Lehmann's bounds on four ¹A₁g levels of H₇⁵⁺ (centred hexagon, R = 1.25 bohr)

Two electrons move in the continuum around fixed nuclei: H(2), H(3), H(4), H(5), H(6) and H(7) go round a regular hexagon, at a distance R from H(1) at its centre, where R = 1.25. In atomic units Ĥ = h₁ + h₂ + 1/r₁₂, with h = −∇²/2 − 1/r_H(1) − 1/r_H(2) − 1/r_H(3) − 1/r_H(4) − 1/r_H(5) − 1/r_H(6) − 1/r_H(7). Energies omit the nuclear repulsion, 12·1/1.25 + 6·1/2.165 + 3·1/2.5 ≈ 13.571. The point group is D6h, with H(1) at (0, 0, 0) and H(2) at (1.25, 0, 0) and the others placed by symmetry. In the sector ¹A₁g (totally symmetric), the levels are E₀ ≤ E₁ ≤ …, with each multiplet counted once. Enclose the lowest few together.

Energy bounds are rounded outwards (lower ones and ρ down, upper ones up), and certified gaps are rounded up. Heights above E₀ and their percentages come from the printed bounds.

The states of h below −1.16 are counted by the eigenvalues above 1 of its Birman–Schwinger kernel. Expanding that in 1428 Sturmians, with a bound on the rest, shows that eigenvalue number 29 is at most 0.985, so there are only 28: 5×a₁g + 4×e₁u + 3×a₂u + 2×e₂g + 2×e₁g + b₁u + b₂u + e₂u. Gaussian orbitals |i⟩ approximate those, and b₁u + b₂u + 2×a₁g + e₂g + e₁g + e₁u more allow for correlation. Bounds on their residuals prove h ≥ Σ eᵢ|i⟩⟨i| − 1.16(1 − P), where P projects on all 38. These are the main ones used below, with their radius about the centre of charge, their mean inverse distance from each kind of centre (which shows where they sit) and their e:

orbital | √⟨r²⟩ | ⟨1/r_H(1)⟩ | ⟨1/r_H(2)⟩ | e
1a₁g | 1.04 | 1.41 | 0.81 | −5.064
1e₁u | 1.43 | 0.84 | 0.79 | −3.901
1a₂u | 1.57 | 0.80 | 0.60 | −3.040
2a₁g | 1.82 | 1.04 | 0.64 | −2.832
3a₁g | 2.2 | 0.55 | 0.49 | −2.149
4a₁g | 3.4 | 0.54 | 0.38 | −1.608
5a₁g | 4.0 | 0.34 | 0.31 | −1.286

Without repulsion a configuration has its bare energy, the sum of its e. A state with an electron outside P is only known to lie above −5.064 − 1.16 = −6.224, a ceiling on every bound from these orbitals. Bazley's projection restores part of the repulsion: by Cauchy–Schwarz, 1/r₁₂ is at least the operator that is (Q r₁₂ Q)⁻¹ on a set Q of configurations and 0 elsewhere, so that replacement lowers every level.

Alone in Q, a configuration is lifted by 1/⟨r₁₂⟩, which is less than its true ⟨1/r₁₂⟩, while the others stay at their bare energies. The lowest few are:

sector | configuration | bare | ⟨r₁₂⟩ | bare + 1/⟨r₁₂⟩ | ⟨1/r₁₂⟩
¹A₁g | (1a₁g)² | −5.064 − 5.064 = −10.128 | 1.351 | −9.39 | 0.959
¹A₁g | 1a₁g 2a₁g | −5.064 − 2.832 = −7.896 | 1.858 | −7.36 | 0.820
¹A₁g | (1e₁u)² | −3.901 − 3.901 = −7.802 | 1.801 | −7.25 | 0.808
¹A₁g | 1a₁g 3a₁g | −5.064 − 2.149 = −7.213 | 2.273 | −6.77 | 0.538
¹A₁g | 1a₁g 4a₁g | −5.064 − 1.608 = −6.672 | 3.271 | −6.37 | 0.436
¹A₁g | 1a₁g 5a₁g | −5.064 − 1.286 = −6.350 | 3.851 | −6.09 | 0.330
¹A₁g | (1a₂u)² | −3.040 − 3.040 = −6.080 | 2.036 | −5.59 | 0.645

That projection supplies a ρ ≤ Eₙ. Take the lowest n Ritz functions ψ of K correlated Gaussians, with upper bounds λ and residuals r = (Ĥ − λ)ψ. If their matrix of (Ĥ − x)(Ĥ − ρ) has k negative eigenvalues, then at least k levels lie between x and ρ, so Eₙ₋ₖ > x. That is Lehmann's bound. Even with half its kinetic energy, h is certified to stay above −6. So with T the electrons' kinetic energy and any s > 0, Ĥ + c ≥ (T + s)/2 for c = 12 + s/2. Dividing the product by Ĥ + c gives a weighted bound, in which (ρ + c)μ takes the place of ‖r‖² when x is near λ, for a certified μ ≥ 2⟨r|(T + s)⁻¹|r⟩. For comparison, "one by one" estimates the gap from applying that to single functions from the top down, each taking as its ρ the better of the result for the level above and Bazley's bound on it.

¹A₁g has 7·8/2 (a₁g⊗a₁g) + 5·6/2 (e₁u⊗e₁u) + 3·4/2 (a₂u⊗a₂u) + 3·4/2 (e₂g⊗e₂g) + 3·4/2 (e₁g⊗e₁g) + 2·3/2 (b₁u⊗b₁u) + 2·3/2 (b₂u⊗b₂u) + 1·2/2 (e₂u⊗e₂u) = 68 configurations. With Q made from the lowest orbitals:

orbitals | size of Q | E₀ ≥ | E₁ ≥ | E₂ ≥ | E₃ ≥ | E₄ ≥
1 | 1 | −9.388 | −7.896 | −7.802 | −7.213 | −6.672
3 | 2 | −9.358 | −7.896 | −7.213 | −7.204 | −6.672
4 | 3 | −9.353 | −7.896 | −7.213 | −7.204 | −6.672
5 | 5 | −9.321 | −7.334 | −7.213 | −7.133 | −6.672
9 | 7 | −9.319 | −7.331 | −7.213 | −7.100 | −6.672
13 | 13 | −9.313 | −7.316 | −7.095 | −6.754 | −6.672
18 | 22 | −9.305 | −7.295 | −7.081 | −6.754 | −6.350
28 | 40 | −9.303 | −7.290 | −7.078 | −6.736 | −6.325
31 | 50 | −9.294 | −7.266 | −7.063 | −6.736 | −6.291
38 | 68 | −9.283 | −7.246 | −7.054 | −6.724 | −6.286

Take n = 4, ρ = −6.286, s = 2 and c = 13. In brackets is each Ritz value's gap to its weighted lower bound, with both rounded outwards:

K | λ₀ | λ₁ | λ₂ | λ₃ | seconds
4 | −9.115 (0.639) | −7.075 (2.317) | −6.878 (1.820) | −6.556 (1.914) | 0.3
8 | −9.216 (0.172) | −7.134 (1.629) | −6.964 (1.032) | −6.607 (1.214) | 0.7
16 | −9.238 (0.057) | −7.183 (0.362) | −6.990 (0.477) | −6.673 (0.739) | 2.5
32 | −9.245 (0.018) | −7.197 (0.076) | −7.012 (0.109) | −6.694 (0.208) | 7.9
64 | −9.2484 (0.0025) | −7.201 (0.013) | −7.017 (0.014) | −6.699 (0.040) | 27
128 | −9.24876 (0.00035) | −7.2019 (0.0020) | −7.0175 (0.0025) | −6.7005 (0.0073) | 110

At K = 128, the certified gaps compare with the estimates from the matrix's diagonal alone:

level | ‖r‖²/(ρ − λ) | unweighted gap | μ(ρ + c)/(ρ − λ) | weighted gap | one by one
E₀ | 0.154/2.96276 ≈ 0.052 | 0.053 | 0.000152·6.714/2.96276 ≈ 0.00034 | 0.00035 | 0.00043
E₁ | 0.146/0.9159 ≈ 0.16 | 0.17 | 0.000270·6.714/0.9159 ≈ 0.0020 | 0.0020 | 0.0090
E₂ | 0.134/0.7315 ≈ 0.18 | 0.20 | 0.000262·6.714/0.7315 ≈ 0.0024 | 0.0025 | 0.0053
E₃ | 0.141/0.4145 ≈ 0.34 | 0.33 | 0.000444·6.714/0.4145 ≈ 0.0072 | 0.0073 | 0.0072

level | leading configurations (uncertified) | best enclosure | height above E₀
E₀ | (1a₁g)² 97% | [−9.24911, −9.24876] | —
E₁ | 1a₁g 2a₁g 69%, (1e₁u)² 23% | [−7.2039, −7.2019] | [2.04486, 2.04721] (±0.057%)
E₂ | (1e₁u)² 68%, 1a₁g 2a₁g 21% | [−7.0200, −7.0175] | [2.22876, 2.23161] (±0.064%)
E₃ | 1a₁g 3a₁g 90% | [−6.7078, −6.7005] | [2.54096, 2.54861] (±0.15%)